Three lower bounds compared for a Coulomb-plus-quadratic potential in three dimensions

(a) A particle in three dimensions has H = −∇² + V with V = r²/5 − 2/r (ħ²/2m = 1). E₀ is its lowest energy. Bound E₀ by a solvable potential, by a factorization and by Temple's inequality.
(b) As in (a), with V = r²/5 − 4/r.
(c) As in (a), with V = r²/5 − 10/r.

Bounds are rounded outwards (lower ones down, upper ones up), and energy variances are rounded up. Gaps, percentages and ratios of misses come from the rounded numbers as printed.

(a) The ground state has no node, so work among radial states. Here ∇²ψ = ψ″ + 2ψ′/r, with weight r².

The Coulomb potential V₀ = −12/(5r) has levels eₙ = −36/(25(n + 1)²). Since
  r(V − V₀ − 3/5) = r³/5 − 3r/5 + 2/5 = (r − 1)²(r/5 + 2/5) ≥ 0
min–max gives E₀ ≥ −36/25 + 3/5 = −21/25.

For real W(r), integrating ‖ψ′ + Wψ‖² by parts gives H = A†A + U, with A = d/dr + W and U = V + div W − W², where div W = W′ + 2W/r (it is enough to treat ψ that vanish near r = 0). As A†A ≥ 0, E₀ ≥ inf U, and a number lies under U if the difference can be written with no negative term. With W = kr + b + a/r, U = (1/5 − k²)r² − 2bkr − 2ak − b² + 3k + (−2ab + 2b − 2)/r + (a − a²)/r², and inf U is largest near a = 0.0169, b = 0.938 and k = 0.242. For W = r/4 + 15/16 + 1/(64r),
  div W = 3/4 + 15/(8r) + 1/(64r²) and W² = r²/16 + 15r/32 + 227/256 + 15/(512r) + 1/(4096r²)
  U = 11r²/80 − 15r/32 − 35/256 − 79/(512r) + 63/(4096r²)
  r²(U + 161/256) = 11r⁴/80 − 15r³/32 + 63r²/128 − 79r/512 + 63/4096 = (11/80)(r² − 75r/44 + 1/3)² + 43r²/42240 + r/512 + 19/184320 ≥ 0
so E₀ ≥ −161/256 > −0.629.

Let E₁ be the next level in this sector. The Coulomb potential V₀ = −4/r has levels eₙ = −4/(n + 1)². Since
  r(V − V₀ − 5/3) = r³/5 − 5r/3 + 2 = (r − 5/3)²(r/5 + 2/3) + 4/27 ≥ 0
min–max gives E₁ ≥ −1 + 5/3 = 2/3. If E₁ ≥ ρ, then (H − E₀)(H − ρ) ≥ 0, so a state of mean energy η < ρ and variance σ² gives Temple's bounds η − σ²/(ρ − η) ≤ E₀ ≤ η.

For ψ = φ = e^(−6r/5), (H + 36/25)ψ = (r²/5 + 2/(5r))φ. Averaging over the normalized φ², ⟨rⁿ⁺¹⟩/⟨rⁿ⟩ = 5(n + 3)/12, so ⟨1/r²⟩ = 72/25, ⟨1/r⟩ = 6/5, ⟨r⟩ = 5/4, ⟨r²⟩ = 25/12 and ⟨r⁴⟩ = 3125/288. Then
  (ψ, (H + 36/25)ψ) = ⟨r²/5 + 2/(5r)⟩ = 5/12 + 12/25 = 269/300
  ‖(H + 36/25)ψ‖² = ⟨r⁴/25 + 4r/25 + 4/(25r²)⟩ = 125/288 + 1/5 + 288/625 = 197069/180000
so η = −36/25 + 269/300 = −163/300 and σ² = 197069/180000 − (269/300)² < 0.291. Thus E₀ ≥ −163/300 − 0.291/(2/3 + 163/300) > −0.784.

So −0.629 ≤ E₀ ≤ −0.543, a gap of 5.5% of the kinetic energy (1.57). Numerically (uncertified) E₀ ≈ −0.5922. On the same scale the lower bounds −0.840, −0.629 and −0.784 miss it by 16%, 2.3% and 12%, and the upper by 3.1%. Here the factorization comes 0.1918/0.0368 ≈ 5.2 times closer than Temple's inequality.

(b) The Coulomb potential V₀ = −41/(10r) has levels eₙ = −1681/(400(n + 1)²). Since
  r(V − V₀ − 15/64) = r³/5 − 15r/64 + 1/10 = (r − 5/8)²(r/5 + 1/4) + 3/1280 ≥ 0
min–max gives E₀ ≥ −1681/400 + 15/64 = −6349/1600.

With W = br + a, U = (1/5 − b²)r² − 2abr + 3b − a² + (2a − 4)/r, and inf U is largest near a = 2.00 and b = 0.0712. For W = r/15 + 2,
  div W = 1/5 + 4/r and W² = r²/225 + 4r/15 + 4
  U = 44r²/225 − 4r/15 − 19/5
  U + 214/55 = 44r²/225 − 4r/15 + 1/11 = (44/225)(r − 15/22)² ≥ 0
so E₀ ≥ −214/55 > −3.8910.

The Coulomb potential V₀ = −6/r has levels eₙ = −9/(n + 1)². Since
  r(V − V₀ − 5/3) = r³/5 − 5r/3 + 2 = (r − 5/3)²(r/5 + 2/3) + 4/27 ≥ 0
min–max gives E₁ ≥ −9/4 + 5/3 = −7/12 > −2/3.

For ψ = φ = e^(−2r), (H + 4)ψ = (r²/5)φ. Averaging over the normalized φ², ⟨rⁿ⁺¹⟩/⟨rⁿ⟩ = (n + 3)/4, so ⟨r²⟩ = 3/4 and ⟨r⁴⟩ = 45/32. Then
  (ψ, (H + 4)ψ) = ⟨r²/5⟩ = 3/20
  ‖(H + 4)ψ‖² = ⟨r⁴/25⟩ = 9/160
so η = −4 + 3/20 = −77/20 and σ² = 9/160 − (3/20)² = 27/800. Thus E₀ ≥ −77/20 − (27/800)/(−2/3 + 77/20) = −5899/1528 > −3.8607.

So −3.8607 ≤ E₀ ≤ −3.8500, a gap of 0.25% of the kinetic energy (4.26). Numerically (uncertified) E₀ ≈ −3.85820. On the same scale the lower bounds −3.9682, −3.8910 and −3.8607 miss it by 2.6%, 0.77% and 0.059%, and the upper by 0.19%. Here Temple's inequality comes 0.0328/0.0025 ≈ 13 times closer than the factorization.

(c) The isotonic potential V₀ = 4r²/25 − 6/(25r²) has levels eₙ = (2/5)(4n + 11/5). Since
  r²(V − V₀ + 625/6) = r⁴/25 + 625r²/6 − 10r + 6/25 = (625/6)(r − 6/125)² + r⁴/25 ≥ 0
min–max gives E₀ ≥ 22/25 − 625/6 = −15493/150.

With W = br + a, U = (1/5 − b²)r² − 2abr + 3b − a² + (2a − 10)/r, and inf U is largest near a = 5.00 and b = 0.0120. For W = r/75 + 5,
  div W = 1/25 + 10/r and W² = r²/5625 + 2r/15 + 25
  U = 1124r²/5625 − 2r/15 − 624/25
  U + 9993/400 = 1124r²/5625 − 2r/15 + 9/400 = (16/81)(r − 27/80)² + 116r²/50625 ≥ 0
so E₀ ≥ −9993/400 = −24.9825.

The Coulomb potential V₀ = −10/r has levels eₙ = −25/(n + 1)². Since
  V − V₀ = r²/5 ≥ 0
min–max gives E₁ ≥ −25/4.

For ψ = φ = e^(−5r), (H + 25)ψ = (r²/5)φ. Averaging over the normalized φ², ⟨rⁿ⁺¹⟩/⟨rⁿ⟩ = (n + 3)/10, so ⟨r²⟩ = 3/25 and ⟨r⁴⟩ = 9/250. Then
  (ψ, (H + 25)ψ) = ⟨r²/5⟩ = 3/125
  ‖(H + 25)ψ‖² = ⟨r⁴/25⟩ = 9/6250
so η = −25 + 3/125 = −3122/125 and σ² = 9/6250 − (3/125)² = 27/31250. Thus E₀ ≥ −3122/125 − (27/31250)/(−25/4 + 3122/125) > −24.976047.

So −24.976047 ≤ E₀ ≤ −24.976000, a gap of 0.00019% of the kinetic energy (25.0). Numerically (uncertified) E₀ ≈ −24.9760410. On the same scale the lower bounds −103.286667, −24.982500 and −24.976047 miss it by 313%, 0.026% and under 0.0001%, and the upper by 0.00016%.